Temple's bound for H₅⁴⁺ as a piece of the body-centred cubic lattice

Nuclei 1–5, each of charge 1, are fixed at (0,0,1), (0,0,3), (1,1,0), (1,1,2) and (2,2,3), in units of 2.5/√3. An electron in ℝ³, at distances r₁, …, r₅ from them, has H = −½Δ − 1/r₁ − … − 1/r₅ in atomic units. We enclose its ground energy E from a trial function's mean ⟨H⟩ and variance σ².

Bounds are rounded outwards (lower ones down, upper ones up), and gaps come from the printed numbers. Each basis's ⟨H⟩ and Eckart's numerator are rounded up, and ρ and Eckart's denominator down.

The point group is Cs, and no two sites are equivalent. The distances, which the sums use unrounded, are
site | to 1 | to 2 | to 3 | to 4 | to 5 | others' charge/distance, summed | ⟨H⟩ in its 1s orbital
1 | 0 | 2.89 | 2.5 | 2.5 | 5 | 1.35 | −1.82
2 | 2.89 | 0 | 4.79 | 2.5 | 4.08 | 1.20 | −1.69
3 | 2.5 | 4.79 | 0 | 2.89 | 4.79 | 1.16 | −1.65
4 | 2.5 | 2.5 | 2.89 | 0 | 2.5 | 1.55 | −2.01
5 | 5 | 4.08 | 4.79 | 2.5 | 0 | 1.05 | −1.54

The ground state has no node, so the group leaves it unchanged, and all trial functions below are invariant too. If ρ is at most the next level of that symmetry, then ⟨(H−E)(H−ρ)⟩ ≥ 0, so E ≥ ⟨H⟩ − σ²/(ρ − ⟨H⟩) once ⟨H⟩ < ρ. Birman–Schwinger with N Sturmian shells on each of the 5 sites and a bounded tail certifies these floors under the first three such levels:
N | lowest | second | third | time
2 | −2.81 | −2.75 | −2.73 | 20 ms
4 | −2.18 | −1.90 | −1.82 | 30 ms
6 | −2.13 | −1.79 | −1.70 | 70 ms
8 | −2.12 | −1.77 | −1.68 | 0.3 s
11 | −2.112 | −1.762 | −1.669 | 2.5 s
So take ρ = −1.77.

As a first trial function u, add up
e^(−0.12r₁²) + 5e^(−r₁²);
3e^(−r₂²);
2e^(−r₃²);
4e^(−0.12r₄²) + 10e^(−r₄²);
−e^(−0.12r₅²) + 2e^(−r₅²).
With T = −½Δ and V = T − H, normalized u has ⟨T⟩ = 0.400, ⟨V⟩ = 2.412, ‖Tu‖² = 0.640, 2⟨Tu,Vu⟩ = 2.892 and ⟨V²⟩ = 6.720. So ⟨H⟩ is in [−2.012, −2.011] and σ² = ‖Hu‖² − ⟨H⟩² ≈ 0.640 − 2.892 + 6.720 − 4.048, from unrounded integrals, is at most 0.420, which gives E ≥ −2.012 − 0.420/0.241 ≥ −3.76.

Now give each site Gaussians with exponents 0.025×2.5ʲ, j = 0–31 for s, 1–10 for p, 1–6 for d and 2–4 for f, and keep their combinations of that symmetry; the interval integrals take 9.0 s. Temple uses the Ritz vector, and Lehmann's bound is Temple's maximized over the basis, which grows in j or in angular momentum, whichever gives the smaller σ². The split is the percentage of σ² within 0.12 of a site, from 0.12 to 1.2, and beyond 1.2 (uncertified).
basis | size | ⟨H⟩ | σ² ≤ | split | Temple | Lehmann | its gap/(−E)
s, j≤3 | 20 | −2.043 | 0.367 | 37/53/10 | −3.39 | −3.27 | 58%
s, j≤6 | 35 | −2.090 | 0.247 | 78/17/5 | −2.87 | −2.74 | 31%
s, j≤10 | 55 | −2.092 | 0.0741 | 60/21/19 | −2.33 | −2.30 | 9.9%
s, j≤15 | 80 | −2.0922 | 0.0354 | 15/45/40 | −2.203 | −2.174 | 3.9%
sp, j≤15 | 180 | −2.1078 | 0.00756 | 58/21/21 | −2.131 | −2.130 | 1.1%
sp, j≤20 | 205 | −2.10788 | 0.00366 | 13/44/43 | −2.1188 | −2.1179 | 0.48%
spd, j≤20 | 295 | −2.10872 | 0.000694 | 65/19/16 | −2.1108 | −2.1106 | 0.089%
spd, j≤25 | 320 | −2.108722 | 0.000310 | 21/44/35 | −2.10964 | −2.10938 | 0.031%
spdf, j≤25 | 380 | −2.108746 | 0.000103 | 53/26/21 | −2.10906 | −2.10897 | 0.011%
spdf, j≤31 | 410 | −2.108746 | 6.09×10⁻⁵ | 21/43/36 | −2.10893 | −2.10885 | 0.0049%
In the last row Temple's bound is 6.09×10⁻⁵/0.339 ≈ 0.00018 under ⟨H⟩, and beats the Sturmian floor −2.112.

Raising the top exponent from 6.1 to 238 divides σ² by 3.3 and lifts Temple's bound by 0.54, while the unrounded ⟨H⟩ moves by 0.002. A missing cusp costs variance in proportion to (charge × ψ)² at the site. The best ψ has |ψ| = 0.28 at {1}, |ψ| = 0.17 at {2}, |ψ| = 0.13 at {3}, |ψ| = 0.49 at {4} and |ψ| = 0.079 at {5}, which, counting every site, predicts shares of 21%, 8%, 4%, 65% and 2% (rounded to total 100%); within 0.12 of the sites, the row s, j≤6 has 19%, 7%, 5%, 67% and 2%.

Leaving out some of the 410 functions moves the two unrounded bounds as follows:
left out | ⟨H⟩ rises by | Lehmann falls by
j>10 | 6.4×10⁻⁶ | 0.11
exponents up to 0.0625 | 3.4×10⁻⁷ | 3.6×10⁻⁶
p | 0.00086 | 0.012
d | 0.00068 | 0.0065
f | 2.4×10⁻⁵ | 0.00040
those on {1} | 0.011 | 0.0092
those on {2} | 0.0045 | 0.011
those on {3} | 0.0030 | 0.0034
those on {4} | 0.040 | 0.058
those on {5} | 0.00089 | 0.0018

The second level's floor from N = 2, −2.75, is under E itself and can't serve as ρ. With ρ = −1.9 from N = 4, Temple's last gap would be 0.00029 in place of 0.00018. Lehmann's method with two levels under ρ = −1.67 gives E ≥ −2.10883. Its floor for the second level of this symmetry, with the second Ritz value, puts that level in [−1.75608, −1.75583], which is [0.35266, 0.35300] above E. By Eckart's inequality, at most (⟨H⟩ − E)/(ρ − E) ≤ 8.4×10⁻⁵/0.338 ≤ 0.00025 of the last Ritz vector's squared norm lies outside the true state. Altogether −2.10883 ≤ E ≤ −2.108746.